Vibrational levels v = 0 to 5 of ¹³⁸Ba¹²C

The ³Σ⁻ state of ¹³⁸Ba¹²C, not rotating and with electron spin ignored, is modelled in cm⁻¹ on the whole line by

H = −1.848 d²/dx² + V, V = 21460y² + 200y³ − 2500y⁴ + 2100y⁵ + 2600y⁶, y = 1 − e⁻ˣ < 1.

Here x = 1.1(r − 2.536) for a bond length r in Å, and the reduced mass 11.039 u gives the kinetic coefficient K = 1.848. V was fitted to B3LYP/def2-TZVPP energies from 2.23 to 3.01 Å (rms error 1 cm⁻¹ about its unrounded minimum) and made to keep a single well outside that range; the rounded numbers define H.

Enclose the eigenvalues E₀ < … < E₅. Could a single Morse curve have these 6 levels? All claims are about this model, not about experiment.

Bounds, including derived ones and any figure marked "at least", are rounded outwards (lower ones down, upper ones up). Unless stated otherwise, widths and differences come from the printed numbers.

A lower bound on E₅ from a trial function needs one on E₆ first. The Morse curve M = 19590(y + 0.01)² − 23 lies under V, since V − M ≈ 21.04 − 391.8y + 1870y² + 200y³ − 2500y⁴ + 2100y⁵ + 2600y⁶ is never negative for y ≤ 1 (Sturm's theorem). Its levels, 384.3435(v + ½) − 1.848(v + ½)² − 23, are lower bounds by the min–max principle: E₀ ≥ 168.7, E₁ ≥ 549.3, E₂ ≥ 926.3, E₃ ≥ 1299.5, E₄ ≥ 1669.1, E₅ ≥ 2034.9 and E₆ ≥ 2397.1.

As trial functions take φ_v = exp(−(106.76 − v)x − 107.2e⁻ˣ) L_v^(213.52 − 2v)(214.4e⁻ˣ), with L a Laguerre polynomial. They are the eigenfunctions of a Morse curve close to 21237(y + 0.00056)², and their mean energies ε and variances σ² are rational. Kato's inequalities, ε − σ²/(β − ε) ≤ E_v ≤ ε + σ²/(ε − α) for E_(v−1) ≤ α < ε < β ≤ E_(v+1), pass each level's best bound so far to its neighbour. Going down, the first step is 2127.21353 − 20.566/(2397.1 − 2127.21353) for E₅. Going up from E₀ ≤ 198.5329, the first step is 592.56124 + 5.9343/394.02834 for E₁.

v | ε | σ² | lower | upper
0 | 198.53281 | 2.998 | 198.5252 | 198.5329
1 | 592.56124 | 5.9343 | 592.5460 | 592.5764
2 | 982.38467 | 7.5513 | 982.3650 | 982.4041
3 | 1368.06273 | 8.4558 | 1368.0405 | 1368.0847
4 | 1749.65351 | 11.346 | 1749.6234 | 1749.6833
5 | 2127.21353 | 20.566 | 2127.1373 | 2127.2681

Lehmann's method uses all functions at once: if (H − λ)(H − 2397.1) is negative on a j-dimensional space, at least j levels lie between λ and 2397.1, and as at most 6 lie below that, E_(6−j) > λ. Take exp(−(101.76 + k)x − 107.2e⁻ˣ) for k = 0, …, N − 1, which span φ₀ to φ₅ at N = 6. With Ritz values from above, the widths, in parts per million of the fundamental (394.0 cm⁻¹), are as follows. The first row is the table above, and the others are taken before rounding. Only the first row's time includes optimizing the exponents.

functions | E₀ | E₁ | E₂ | E₃ | E₄ | E₅ | time
one each | 20 | 77 | 99 | 110 | 150 | 330 | 700 ms
N = 6 | 0.0077 | 0.30 | 2.8 | 10 | 35 | 180 | 6 ms
N = 10 | <0.001 | <0.001 | <0.001 | <0.001 | 0.021 | 0.24 | 9 ms
N = 14 | <0.001 | <0.001 | <0.001 | <0.001 | <0.001 | <0.001 | 10 ms

Combining the same 6 functions divides the width by 2600 for E₀, and by 1.8 for E₅. For v = 3, ε is provably below E_v (by 0.00083), so the mean alone would have been a false upper bound. The best of these enclosures for ¹³⁸Ba¹²C, rounded outwards, are:

v | E_v | E_v − 2E_(v−1) + E_(v−2)
0 | [198.52705, 198.52706] | –
1 | [592.55790, 592.55791] | –
2 | [982.38455, 982.38456] | [−4.20422, −4.20418]
3 | [1368.06356, 1368.06357] | [−4.14766, −4.14762]
4 | [1749.65041, 1749.65042] | [−4.09218, −4.09214]
5 | [2127.19937, 2127.19938] | [−4.03791, −4.03787]

A Morse spectrum has equal second differences, so these levels are not one. Extrapolating it from the lowest three gives 10E₂ − 15E₁ + 6E₀ for v = 5. That lies in [2126.63915, 2126.63946], and is too low by at least 0.55 cm⁻¹.

Gaps and ratios use the printed bounds unless stated. Intermediate decimals and uncertified values are each rounded from full precision.